Handy–Bessis bounds for the potential −3/r − 0.1r + 2r² (two dimensions, ℓ = 2)

A particle in two dimensions has H = p² + V(r), with V = −3/r − 0.1r + 2r² and ħ = 2m = 1. Its angular momentum is ℓ = 2. Bound the lowest level of this sector, E₀.

Bounds, including derived ones, are rounded outwards (lower ones down, upper ones up). Widths come from the printed numbers.

The reduced radial function u obeys −u″ + Uu = Eu, with U = 3.75r⁻² − 3r⁻¹ − 0.1r + 2r², and vanishes at the origin like r^(5/2). The lowest state has no node, so μₜ = ∫rᵗ Gu dr, with G = r^(5/2), are the moments of a positive measure. For a test function Gh, (H − E)Gh = GR with
  R = −h″ − 5r⁻¹h′ + (2r² − 0.1r − 3r⁻¹ − E)h.
At E = E₀, ∫GRu dr = 0. Taking h = rᵗ gives
  2μₜ₊₂ − 0.1μₜ₊₁ − Eμₜ − 3μₜ₋₁ − t(t + 4)μₜ₋₂ = 0
With μ₀ = 1, in terms of E, μ₁ and μ₋₁,
  μ₂ = 0.5E + 0.05μ₁ + 1.5μ₋₁
  μ₃ = (600 + 10E + μ₁ + 200Eμ₁ + 1030μ₋₁)/400
  μ₄ = (48600 + 10E + 2000E² + 12001μ₁ + 400Eμ₁ + 1030μ₋₁ + 6000Eμ₋₁)/8000
  μ₅ = (48600 + 240010E + 4000E² + 1704001μ₁ + 600Eμ₁ + 40000E²μ₁ + 361030μ₋₁ + 212000Eμ₋₁)/160000

Their Hankel matrix must be positive, also when weighted by r⁻¹. For instance,
  μ₂ − μ₁² = 0.5E + 0.05μ₁ + 1.5μ₋₁ − μ₁² ≥ 0
  μ₁μ₃ − μ₂² = −0.25E² + 1.5μ₁ − 0.025Eμ₁ − 1.5Eμ₋₁ + 0.5Eμ₁² + 2.425μ₁μ₋₁ − 2.25μ₋₁² ≥ 0
Where that fails, some h has R > 0, which the integral above forbids at E₀. At E = 5.4,
  h = r⁴ − 12r³ + 54r² − 108.3r + 82.3
  h′ = 4r³ − 36r² + 108r − 108.3
  h″ = 12r² − 72r + 108
  R = 2r⁶ − 24.1r⁵ + 103.8r⁴ − 160.2r³ − 112.17r² + 666.59r − 767.52 + 294.6r⁻¹
R is positive for r > 0, with minimum 0.27 at r ≈ 2.04. As h > 0 too, the local energy E + R/h exceeds E, and E₀ > 5.4 (Barta).
At E = 6,
  h = r⁶ − 13.7r⁵ + 73.6r⁴ − 186r³ + 184.8r² + 57.1r − 173.18
  h′ = 6r⁵ − 68.5r⁴ + 294.4r³ − 558r² + 369.6r + 57.1
  h″ = 30r⁴ − 274r³ + 883.2r² − 1116r + 369.6
  R = 2r⁸ − 27.5r⁷ + 142.57r⁶ − 300.16r⁵ − 72.3r⁴ + 1607.42r³ − 3258.07r² + 3026.318r − 1349.82 + 234.04r⁻¹
R is positive for r > 0, with minimum 0.056 at r ≈ 1.48. Here h changes sign at r ≈ 2.63. Kept only where h < 0, so that hR < 0, the test function is a trial state of energy below E, so E₀ < 6.
The table has the best bounds found as more moments are used, each with an exactly checked h. Diagonalization guides the search for E. The interval's width is relative to the first excitation energy in this sector, E₁ − E₀ ≈ 5.86.

moments up to | matrix size | E₀ | width | seconds
r² | 2 | none | — | 0.02
r⁴ | 3 | ≥ 3.7 | — | 0.03
r⁶ | 4 | [5.54, 9.2] | 0.62 | 0.04
r⁸ | 5 | [5.56, 5.98] | 0.072 | 0.05
r¹⁰ | 6 | [5.827, 5.924] | 0.017 | 0.05
r¹² | 7 | [5.8732, 5.885] | 0.0020 | 0.06
r¹⁴ | 8 | [5.8737, 5.8769] | 5.5×10⁻⁴ | 0.08
r¹⁶ | 9 | [5.87604, 5.87656] | 8.9×10⁻⁵ | 0.09
r²⁰ | 11 | [5.876267, 5.8762805] | 2.3×10⁻⁶ | 0.1
r²⁴ | 13 | [5.87627840, 5.87627862] | 3.8×10⁻⁸ | 0.2

With moments up to r⁸: without the matrix weighted by r⁻¹, only E₀ ≥ 4.4 is found. Any positive factor may multiply both the measure and the test function, which changes the recursion. With moments up to r⁸, and factors scaled to the diagonalized state's size:

factor | E₀ | width
exp(−r) | [5.833, 6.02] | 0.032
exp(−2r) | [5.81, 5.906] | 0.016
exp(−6r) | [5.843, 6.4] | 0.095
exp(−0.3r²) | [5.861, 5.889] | 0.0048
exp(−r²) | ≤ 5.8784 | —
exp(−2r²) | ≤ 6.4 | —

With the factor exp(−0.3r²),
  R = −h″ + (1.2r − 5r⁻¹)h′ + (1.64r² − 0.1r + 3.6 − 3r⁻¹ − E)h
  1.64μₜ₊₂ − 0.1μₜ₊₁ + [1.2(t + 3) − E]μₜ − 3μₜ₋₁ − t(t + 4)μₜ₋₂ = 0
At E = 5.855,
  h = r⁶ − 4r⁵ − 27r⁴ + 167r³ − 110r² − 790r + 1297.73
  h′ = 6r⁵ − 20r⁴ − 108r³ + 501r² − 220r − 790
  h″ = 30r⁴ − 80r³ − 324r² + 1002r − 220
  R = 1.64r⁸ − 6.66r⁷ − 38.935r⁶ + 258.6r⁵ − 313.815r⁴ − 798.985r³ + 2554.3272r² − 2473.323r + 763.61885 + 56.81r⁻¹
R is positive for r > 0, with minimum 0.092 at r ≈ 1.90. Also h > 0, so E₀ > 5.855.
At E = 6,
  h = r⁴ − 5.8r³ + 5r² + 26r − 45.6
  h′ = 4r³ − 17.4r² + 10r + 26
  h″ = 12r² − 34.8r + 10
  R = 1.64r⁶ − 9.612r⁵ + 11.18r⁴ + 32.18r³ − 91.984r² + 80.16r − 28.56 + 6.8r⁻¹
R is positive for r > 0, with minimum 0.12 at r ≈ 1.44. Here h changes sign at r ≈ 2.69, so E₀ < 6.

moments up to | E₀ with this factor | width | seconds
r² | none | — | 0.02
r⁴ | [5.63, 8.8] | 0.54 | 0.02
r⁶ | [5.72, 5.96] | 0.041 | 0.02
r⁸ | [5.861, 5.889] | 0.0048 | 0.03
r¹⁰ | [5.87589, 5.8778] | 3.3×10⁻⁴ | 0.03
r¹² | [5.87608, 5.876296] | 3.7×10⁻⁵ | 0.05
r¹⁴ | [5.8762743, 5.876295] | 3.5×10⁻⁶ | 0.07
r¹⁶ | [5.8762776, 5.8762790] | 2.4×10⁻⁷ | 0.1

Together, these bounds put E₀ in [5.87627840, 5.87627862].

Perturbation theory about the Coulomb potential −10/r, whose lowest state is r^(5/2) exp(−2r), multiplies that state by 1 + h₁ + h₂ + …, with
  h₁ = (168r − 51r² − 20r³)/120
  h₂ = (132741r² − 47928r³ − 6306r⁴ + 9600r⁵ + 1600r⁶)/115200
Its partial sums, of the terms as rounded, compare with the best bounds on E₀ as follows.

order | energy term | sum | (sum − nearer bound)/(E₁ − E₀)
0 and 1 | 6.7 | 6.700 | 0.14
2 | −12887/3200 ≈ −4.027 | 2.673 | −0.55
3 | ≈ 27.561 | 30.234 | 4.2
4 | ≈ −289.894 | −259.660 | −45

Let E* be the lowest level for ℓ = 3. With test functions r^(7/2) exp(−0.3r²) h,
  R = −h″ + (1.2r − 7r⁻¹)h′ + (1.64r² − 0.1r + 4.8 − 3r⁻¹ − E)h
  1.64μₜ₊₂ − 0.1μₜ₊₁ + [1.2(t + 4) − E]μₜ − 3μₜ₋₁ − t(t + 6)μₜ₋₂ = 0
  μ₂ = (−240 + 50E + 5μ₁ + 150μ₋₁)/82
  μ₃ = (11100 + 250E − 24575μ₁ + 4100Eμ₁ + 29450μ₋₁)/6724
  μ₄ = (12519500 − 2458750E + 205000E² + 738125μ₁ + 41000Eμ₁ − 4280750μ₋₁ + 615000Eμ₋₁)/551368
At E = 8.9,
  h = r⁴ − 20r³ + 160r² − 520r + 596
  h′ = 4r³ − 60r² + 320r − 520
  h″ = 12r² − 120r + 320
  R = 1.64r⁶ − 32.9r⁵ + 265.1r⁴ − 861.8r³ + 777.44r² + 1508.4r − 3443.6 + 1852r⁻¹
R is positive for r > 0, with minimum 1.6 at r ≈ 2.35. Also h > 0, so E* > 8.9.
At E = 9.4,
  h = r⁴ − 7r³ + 12r² + 13r − 38.5
  h′ = 4r³ − 21r² + 24r + 13
  h″ = 12r² − 42r + 24
  R = 1.64r⁶ − 11.58r⁵ + 20.58r⁴ + 24.12r³ − 109.84r² + 112.65r − 53.9 + 24.5r⁻¹
R is positive for r > 0, with minimum 0.13 at r ≈ 1.68. Here h changes sign at r ≈ 2.86, so E* < 9.4.
Moments up to r¹⁶ put E* in [9.1297212, 9.1297233], and E* − E₀ in [3.25344258, 3.25344490].